Moment hierarchy for a compass–Heisenberg-type model on the simple cubic lattice, K = −1, J = 0.2

Spins 1/2 with Pauli matrices σ = (X, Y, Z) sit on the infinite simple cubic lattice. Its 3D cell has three sites (A1 to A3), and A3(0,1,0) is A3 shifted by (0,1,0) cells. Each cell's nine bonds are equivalent, with K = −1: x-bonds A1–A2, A1–A3(0,1,0), A2–A3(0,1,−1); y-bonds A1–A2(−1,1,0), A1–A3(−1,1,0), A2–A3(0,0,−1); z-bonds A1–A2(−1,0,0), A1–A3, A2–A3(1,0,−1).
H = Σ K σᵞᵢσᵞⱼ + J Σ σᵢ·σⱼ counts each bond once, with J = 0.2. Here γ is the bond's own axis. Bound the ground-state energy per site, e.

Bounds and proved ranges are rounded outwards (lower ends down, upper ends up). Gaps and percentages come from the printed numbers.

Let k be the mean of ⟨σᵞσᵞ⟩ over the bonds and c that of ⟨σ·σ⟩ over the bonds. Then e = −3k + 0.6 c. A symmetry that permutes the bonds' axes permutes X, Y and Z with them, by a rotation that includes time reversal if the permutation is odd. One bond is diagonal in Bell states, with levels 0.4, 1.2, −0.8, −0.8. Term by term, e ≥ −3 × 0.8 = −2.4000.

Any state bounds e from above. These repeat a unit along the given cell vectors, perhaps with commuting or disjoint gates on top, so that interval arithmetic can evaluate them on the infinite lattice.
optimized unit | repeated by | e ≤
nine unentangled spins | (2,−1,0) (1,1,0) (0,0,1) | −0.9657
nine spins with 27 commuting gates exp(−iθSᶻSᶻ), one a bond, in local axes | (2,−1,0) (1,1,0) (0,0,1) | −1.0822
one 9-site cluster | (2,−1,0) (1,1,0) (0,0,1) | −1.0230
one 16-site and one 8-site cluster joined by six 4-site gates | (2,−2,0) (1,1,0) (0,0,2) | −1.0691

The matrix ⟨P†Q⟩ over any list of operators is positive semidefinite in every state. A ground state averaged over symmetries keeps its energy, so entries can be equated under translations and 18 point operations, and many vanish or coincide by spin symmetries and time reversal. Optimizing over the remaining entries, or moments, is a semidefinite program, whose dual certificate is verified in interval arithmetic. The list is centred on A1, with 1 included, and reach is the sum of an operator's sites' distances from the centre, in bonds. For example, with A1, A2, A2(−1,1,0), A3 as sites 0 to 3, the matrix's real part includes
P \ Q | X₀ | X₁ | X₂ | iZ₀Y₂ | iZ₀Y₃
X₀ | 1 | k | ⟨X₀X₂⟩ | k | ⟨X₀X₂⟩
X₁ | k | 1 | ⟨X₁X₂⟩ | 0 | 0
X₂ | ⟨X₀X₂⟩ | ⟨X₁X₂⟩ | 1 | −⟨X₀X₂⟩ | 0
iZ₀Y₂ | k | 0 | −⟨X₀X₂⟩ | 1 | ⟨Y₂Y₃⟩
iZ₀Y₃ | ⟨X₀X₂⟩ | 0 | 0 | ⟨Y₂Y₃⟩ | 1

rung | operators added (how many) | moments | e ≥ | relative gap to −1.0822 | uncertified k, c | seconds
1 | X, Y, Z to reach 1 (21); H's own bond strings to reach 1 (18) | 8 | −1.3884 | 28% | 0.51, 0.25 | <0.1
2 | X, Y, Z to reach 2 (75) | 38 | −1.3884 | 28% | 0.51, 0.25 | <0.1
3 | other Pauli strings on bonds to reach 1 (36) | 38 | −1.2949 | 20% | 0.47, 0.21 | <0.1
4 | products of spins two steps apart to reach 2 (297) | 876 | −1.2492 | 15% | 0.46, 0.20 | 0.7
5 | three-spin products to reach 2 (405) | 876 | −1.2425 | 15% | 0.46, 0.24 | 1
6 | X, Y, Z to reach 3 (189); H's own bond strings to reach 3 (108); other Pauli strings on bonds to reach 3 (216) | 4237 | −1.2092 | 12% | 0.45, 0.22 | 24
Three-spin products live on connected triples.

Starting from rung 5's −1.2425, each group of operators is either dropped or extended by one shell, and the extensions' gains were used to choose rung 6:
operators | e ≥ if dropped | next reach (how many) | moments | e ≥ if extended
X, Y, Z | −1.2425 | 3 (189) | 2939 | −1.2231
H's own bond strings | −1.2425 | 3 (108) | 1997 | −1.2364
other Pauli strings on bonds | −1.2425 | 3 (216) | 2346 | −1.2231
products of spins two steps apart | −1.2821 | not run | – | –
three-spin products | −1.2492 | not run | – | –
Dropping products of spins two steps apart costs most, 0.0396 or 25% of that rung's gap. Adding other Pauli strings on bonds gained 0.0935 at first, but none of that is lost by dropping them now.

Rung 6 raises the −2.4000 found by hand to −1.2092, with a separate certificate that isn't printed. So −1.2092 ≤ e ≤ −1.0822, which is 0.1165 to 0.2435 below the unentangled state's −0.9657. Diagonalizing 12 sites with periods (2,−2,0) (1,1,0) (0,0,1) gives an uncertified −1.1853. Minimizing and maximizing a mean under rung 5 and e ≤ −1.0822 bounds it too.
symmetry-averaged mean | rung 6, uncertified | best trial state | proved range
k | 0.447 | 0.404 | 0.358 to 0.479
c | 0.218 | 0.218 | −0.009 to 0.580

At other values of J, rung 5 and a state with commuting gates, its repeating unit and angles chosen afresh for each row, give these bounds, beside the rung's uncertified means:
J | e ≥ | e ≤ | relative gap | k | c
−0.4 | −2.3817 | −2.3218 | 2.6% | 0.43 | 0.92
−0.2 | −1.8503 | −1.7596 | 5.2% | 0.45 | 0.83
0 | −1.4367 | −1.2286 | 17% | 0.48 | 0.48
0.4 | −1.1276 | −0.9935 | 13% | 0.43 | 0.15
0.6 | −1.1689 | −0.9801 | 19% | −0.07 | −0.76
1 | −2.5927 | −2.3783 | 9.0% | −0.39 | −1.26